Half molecule, half atom: a lower bound for (π⁺, π⁺, p̄)

With rounded mass ratios and Coulomb forces alone, (π⁺, π⁺, p̄) has masses 1, 1 and 6.7 and charges 1, 1 and −1. In the 3D continuum (ħ = 1),
H = p₁²/2 + p₂²/2 + 5p₃²/67 + 1/r₁₂ − 1/r₁₃ − 1/r₂₃.
E is the bottom of the spectrum at zero total momentum, with no exchange symmetry imposed.

Final and intermediate bounds are rounded outwards (lower ones down, upper ones up), with their coefficients and those of P rounded in the safe direction. Gaps come from the printed bounds.

1. The split. H is the sum of a molecule with 1 and 2 fixed and an atom with 3 fixed, so E is at least the sum of their lowest energies:
H′ = 5p₃²/67 + 0.14(1.05/r₁₂ − 1/r₁₃ − 1/r₂₃),
H″ = p₁²/2 + p₂²/2 + 0.853/r₁₂ − 0.86/r₁₃ − 0.86/r₂₃.
By scaling, H′ is at least 6.7·0.14² times the least value of ε + 1.05/R, where ε is the lowest level of h = −∇²/2 − 1/r₁ − 1/r₂ with centres R apart.

2. The molecule at a few distances. Put ξ = (r₁ + r₂)/R, η = (r₂ − r₁)/R, x = η² and ψ = (ξ + c)^σ·e^(−pξ)P(x), with σ = 2R/(2p) − 1. Then hψ/ψ + 2p²/R² = (GP/P − f)/(2r₁r₂), where y = 1/(ξ + c),
f = σ[2pc + σ + 1 − 2(p(c² − 1) + cσ)y + (σ − 1)(c² − 1)y²] and GP = (1 − x)(p²P − 2P′ − 4xP″) + 4xP′.
By Barta's inequality, P > 0 and GP ≥ P·max f prove that h is at least −2p²/R². P comes from the power series, and a polynomial is nonnegative on [0, 1] if its coefficients' running sums are.
R = 1, p = 0.856: σ = 2/1.712 − 1 ≈ 0.16822, and c = 0.92 gives f ≤ 0.4615 − 0.0078y + 0.0215y² ≤ 0.4633 for 0 < y ≤ 1/1.92. P = 1 + 0.134x has GP − 0.4633P = 0.001436 + 0.107368424x − 0.098186624x² ≥ 0. So R²ε ≥ −1.465472.
R = 1.8, p = 1.37: σ = 3.6/2.74 − 1 ≈ 0.31387, and c = 0.9 gives f ≤ 1.187 − 0.013y + 0.041y² ≤ 1.192 for 0 < y ≤ 1/1.9. P = 1 + 0.3424x + 0.0343x² has GP − 1.192P = 0.0001 + 0.00040976x + 0.06684151x² − 0.06437767x³ ≥ 0. So R²ε ≥ −3.7538.
R = 2.7, p = 1.88: σ = 5.4/3.76 − 1 ≈ 0.43617, and c = 0.9 gives f ≤ 2.103 − 0.030y + 0.047y² ≤ 2.103 for 0 < y ≤ 1/1.9. P = 1 + 0.71x + 0.14x² has GP − 2.103P = 0.0114 + 0.061894x + 0.490972x² − 0.494816x³ ≥ 0. So R²ε ≥ −7.0688.
R = 5.1, p = 3.07: σ = 10.2/6.14 − 1 ≈ 0.66124, and c = 0.9 gives f ≤ 4.753 − 0.015y + 0.043y² ≤ 4.758 for 0 < y ≤ 1/1.9. P = 1 + 2.333x + 1.288x² + 0.326x³ has GP − 4.758P = 0.0009 + 0.0049777x + 0.0026755x² + 3.0741382x³ − 3.0725174x⁴ ≥ 0. So R²ε ≥ −18.8498.
R = 9, p = 4.99: σ = 18/9.98 − 1 ≈ 0.80361, and c = 0.92 gives f ≤ 8.828 + 0.044y + 0.025y² ≤ 8.858 for 0 < y ≤ 1/1.92. P = 1 + 8.021x + 12.65x² + 8.543x³ + 3.23x⁴ + 0.796x⁵ has GP − 8.858P = 0.0001 + 0.0995841x − 0.0811371x² − 0.0126047x³ + 0.0144287x⁴ + 19.9021886x⁵ − 19.8204796x⁶ ≥ 0. So R²ε ≥ −49.8002.

3. Between them. R²ε is concave, since in units of R the operator R²h is linear in R. So it lies above its chords, and for U = ε + 1.05/R:
R ≤ 0.75: the united atom gives R²ε ≥ −2R², and U ≥ −0.6.
0.75 to 1: R²ε ≥ −0.104 − 1.362R, so U ≥ −0.104/R² − 0.312/R ≥ −0.601, with the minimum at R = 0.75.
1 to 1.8: R²ε ≥ 1.395 − 2.861R, so U ≥ 1.395/R² − 1.811/R ≥ −0.588, with the minimum at R ≈ 1.54.
1.8 to 2.7: R²ε ≥ 2.877 − 3.684R, so U ≥ 2.877/R² − 2.634/R ≥ −0.603, with the minimum at R ≈ 2.18.
2.7 to 5.1: R²ε ≥ 6.185 − 4.909R, so U ≥ 6.185/R² − 3.859/R ≥ −0.602, with the minimum at R ≈ 3.21.
5.1 to 9: R²ε ≥ 21.623 − 7.936R, so U ≥ 21.623/R² − 6.886/R ≥ −0.549, with the minimum at R ≈ 6.28.
R ≥ 9: ε rises with R (Lieb and Simon), so U ≥ −49.8002/9² ≥ −0.615.
So H′ ≥ −6.7·0.14²·0.615 ≥ −0.0808.

4. The atom. Without 0.853/r₁₂ the ground state is exp(−0.86r₁₃ − 0.86r₂₃), at −0.3698 − 0.3698 = −0.7396, and the next level is 0.27735 higher. The bare ground state has ⟨r₁₂⟩ = 35/(16·0.86) = 875/344, so by Cauchy–Schwarz 0.853/r₁₂ is at least 0.853/(875/344) times its projector. That lifts this one state and leaves the next level where it is.
H″ ≥ −0.7396 + min(0.853/(875/344), 0.27735) ≥ −0.4623. Together, E ≥ −0.0808 − 0.4623 = −0.5431.

5. Bazley's bound on the whole of H. With p₃² dropped, the bare state exp(−r₁₃ − r₂₃) has ⟨r₁₂⟩ = 35/16, and the same projection gives E ≥ −1 + min(1/(35/16), 3/8) = −0.625.

6. A trial state. Any state's mean energy bounds E from above. Put r₁₂ = x + y, r₁₃ = x + z, r₂₃ = y + z, with volume r₁₂r₁₃r₂₃ dx dy dz. For the weight exp(−αx − βy − γz), let Π = αβγ. In units of 1/Π³, the overlap (the integral of 1) is 2(α + β + γ)(αβ + αγ + βγ) − 4Π, and the integral of 1/r₁₂ is 2α²β² + (α + β + γ)Π. By parts, ψ = e^(−F) has ⟨p²⟩ = ⟨∇²F⟩/2. Between two exponentials with exponents a, b and a′, b′ at a particle, its p² gives (a + b)(a′ + b′) − (ab′ + a′b)(1 − cos θ), with θ the angle there, and the integral of 1 − cos θ₁ is 4α²(β + γ). Take ψ = φ + χ, with φ = exp(r₁₂ − 9r₁₃ − 4r₂₃) and χ = exp(r₁₂ − 4r₁₃ − 9r₂₃).
φ² has (α, β, γ) = (16, 6, 26), Π = 2496 and overlap 2·48·668 − 4·2496 = 54144. 1/r₁₂ gives 2·96² + 119808 = 138240, 1/r₁₃ gives 2·416² + 119808 = 465920 and 1/r₂₃ gives 2·156² + 119808 = 168480.
Then p₁² gives −138240 + 9·465920 = 4055040, p₂² gives −138240 + 4·168480 = 535680 and p₃² gives 9·465920 + 4·168480 = 4867200. The kinetic energy is (1/2)·4055040 + (1/2)·535680 + (5/67)·4867200 = 178125120/67 and the net attraction is −138240 + 465920 + 168480 = 496160.
φχ has (α, β, γ) = (11, 11, 26), Π = 3146 and overlap 2·48·693 − 4·3146 = 53944. 1/r₁₂ gives 2·121² + 151008 = 180290, 1/r₁₃ gives 2·286² + 151008 = 314600 and 1/r₂₃ gives 2·286² + 151008 = 314600. The three 1 − cos θ give 17908, 17908 and 59488.
Then p₁² gives 24·53944 + 13·17908 = 1527460, p₂² gives 24·53944 + 13·17908 = 1527460 and p₃² gives 169·53944 − 97·59488 = 3346200. The kinetic energy is (1/2)·1527460 + (1/2)·1527460 + (5/67)·3346200 = 119070820/67 and the net attraction is −180290 + 314600 + 314600 = 448910.
χ² mirrors φ², so φχ counts with the relative weight (96/121)³ ≈ 0.4994104. The sums are about 81084.2 for the norm, 3546120 for the kinetic energy and 720350 for the attraction.
Multiplying the exponents by λ gives ⟨H⟩ ≤ 43.734λ² − 8.8839λ. At λ ≈ 0.1016, E ≤ −8.8839²/(4·43.734) ≤ −0.4511.

Result: −0.5431 ≤ E ≤ −0.4511. Relative to the trial state's total binding, 0.4511, the gaps are 20.4% (molecule plus atom) and 38.6% (Bazley). A large basis gives −0.4563 (uncertified), 0.0868 above the lower bound and 0.0052 below the upper.